Bose–Hubbard model on the simple cubic lattice at fixed chemical potential: moment bootstrap

Each site of the infinite simple cubic lattice holds any number of bosons, n = b†b. A site has 6 neighbours.
H = −Σ_⟨ij⟩ (b_i†b_j + h.c.) + (5/2) Σ n_i(n_i − 1) − 3 Σ n_i.
Bound e, the lowest energy per site over all particle numbers.

Bounds and proved ranges are rounded outwards (lower ends down, upper ends up). Gaps come from the rounded bounds.

For a first lower bound, dropping (b_i − b_j)†(b_i − b_j) ≥ 0 from every bond leaves (5/2)n(n − 1) − 9n on each site. For n = 0, 1, 2, … this convex function starts 0, −9, −13, −12, −6, so e ≥ −13.

Trial states give the upper bounds −9.744 from a mean-field product with ⟨n⟩ = 2.06 and |⟨b⟩| = 1.38; −9.771 from a product of clusters of 4 sites.

The bootstrap works with the moments of a large periodic lattice's ground state, which stays a ground state when averaged over the space group, complex conjugation and the global phase. Let 1 be a neighbour of site 0, and average over the choices. Then
e = −3⟨n⟩ + (5/2)⟨b†²b²⟩ − 6⟨b₀†b₁⟩.
Minimizing this under constraints that the ground state obeys gives a lower bound. For any operators O, the matrix ⟨O†O′⟩ is positive (positivity), and ⟨[H, O]⟩ = 0 (stationarity). As no O can lower the energy, the matrix G(O, O′) = ½⟨O†[H, O′] + O′†[H, O]⟩ is positive too (stability). For example,
G(b, b) = 3⟨n⟩ − 5⟨b†²b²⟩ + 6⟨b₀†b₁⟩
G(b†, b†) = −3 + 7⟨n⟩ + 5⟨b†²b²⟩ − 6⟨b₀†b₁⟩
G(n, n) = 6⟨b₀†b₁⟩
G(b², b²) = ⟨b†²b²⟩ − 10⟨b†³b³⟩ + 12⟨b₀†²b₀b₁⟩
G(b†b², b†b²) = −2⟨b†²b²⟩ − 12⟨b†³b³⟩ − 5⟨b†⁴b⁴⟩ + 12⟨b₀†²b₀b₁⟩ + 6⟨b₀†³b₀²b₁⟩
G(b†², b†²) = −2 + 56⟨n⟩ + 59⟨b†²b²⟩ + 10⟨b†³b³⟩ − 24⟨b₀†b₁⟩ − 12⟨b₀†²b₀b₁⟩
G(b, b†b²) = −2⟨b†²b²⟩ − 5⟨b†³b³⟩ + 6⟨b₀†²b₀b₁⟩

The first rung is positivity for the operators 1, b₀², b₀³, and b, b† and n on site 0 and its 6 neighbours. Later rungs add stationarity and stability, which grow with the moments in use, and these groups of operators with their adjoints (not counting any that the first rung has):
hops (12 operators): b_i†b_j, n_j on bonds at site 0
far (36 operators): b within two steps
cubics (62 operators): b_i, n_i b_i, n_i b_j, b_i†b_j² on the hops' bonds
pairs (25 operators): b_i², b_i b_j there
quartics (37 operators): b_i†²b_i², b_i†²b_i b_j, n_i n_j there
integers: ⟨O†(n₀ − m)(n₀ − m − 1)O′⟩ is positive, for m = 0…3 and O of degree 2 or less
Each dual certificate is checked in interval arithmetic. Its residual is controlled by a priori bounds ⟨b†ᵏbᵏ⟩ ≤ 2.8, 5.1, 8.1, 15, … for k = 1, 2, …, which follow from G(bᵏ, bᵏ) ≥ 0.

Each row keeps the earlier constraints. Where there was a choice, the first column shows the gap that each candidate would leave, and the best was taken. Gaps to −9.771 are relative to the size of the best trial state's hopping energy, which is 11.5.
gap if added | added | moments | largest matrix | e ≥ | gap | seconds (other candidates excluded)
– | first rung | 9 | 8 | −13.226 | 30% | 0.03
– | stationarity and stability | 15 | 8 | −13.226 | 30% | 0.03
hops 5.5%, far 30%, cubics 11%, pairs 30%, quartics 23%, integers 28% | hops | 58 | 20 | −10.402 | 5.5% | 0.08
far 5.5%, cubics 3.6%, pairs 4.4%, quartics 3.3%, integers 5.5% | quartics | 138 | 57 | −10.156 | 3.3% | 0.2
far 3.3%, cubics 2.8%, pairs 3.3%, integers 3.1% | cubics | 355 | 57 | −10.098 | 2.8% | 0.9
far 1.9%, pairs 2.8%, integers 2.8% | far | 495 | 57 | −9.989 | 1.9% | 3
pairs 1.9%, integers 1.9% | pairs | 495 | 57 | −9.988 | 1.9% | 3
– | integers | 495 | 57 | −9.988 | 1.9% | 4
The last rung has 46 stationarity equations. Its gap is 4.6% without stability, 3.6%* without quartics, 3.1% without cubics, 3.0% without hops, 2.8% without far and still 1.9% without any one of stationarity, pairs or integers. An asterisk means that the solver stalled short of the optimum, and the entry is the best that was certified with those constraints or some of them.

Some optimal moments of the first and last rungs follow. They are uncertified, and quantities at an optimum use their unrounded values. Extremizing a moment on the last rung, with the energy held below the best trial state's, proves a range for it. A dash marks a first-rung moment that isn't in e.
moment | first rung | last rung | proved range
⟨n⟩ | 2.30 | 2.08 | 2.00 to 2.14
⟨b†²b²⟩ | 2.99 | 3.14 | 2.92 to 3.34
⟨b₀†b₁⟩ | 2.30 | 1.93 | 1.83 to 1.99
⟨n₀n₁⟩ | – | 4.20 | 3.93 to 4.46
⟨b†³b³⟩ | – | 3.34 | 2.95 to 3.67
At the last optimum, G(b, b†b²)² ≤ G(b, b) G(b†b², b†b²) reads 2.46² ≤ 2.14 × 7.96. The bounds leave open whether the density is exactly 2. In all, −9.988 ≤ e ≤ −9.771. Fitted to the last rung's moments, the operator A ≈ b₀ + 0.35n₀b₀ − 0.26 Σ_j b_j + 0.017n₀ Σ_j b_j − 0.026 Σ_j n_j b_j has ⟨A†A⟩ = 0.0052 before rounding, against 2.1 for its first term alone, so its square is a nearly tight constraint.

With stationarity, stability, hops, quartics and cubics added, at other chemical potentials:
coefficient of Σ n | e ≥ | trial state's e | ⟨n⟩
−1/2 | −5.54 | −5.25 | 1.39 to 1.65
−7/4 | −7.66 | −7.35 | 1.66 to 1.91
−17/4 | −12.87 | −12.51 | 2.19 to 2.43
−11/2 | −15.97 | −15.57 | 2.45 to 2.69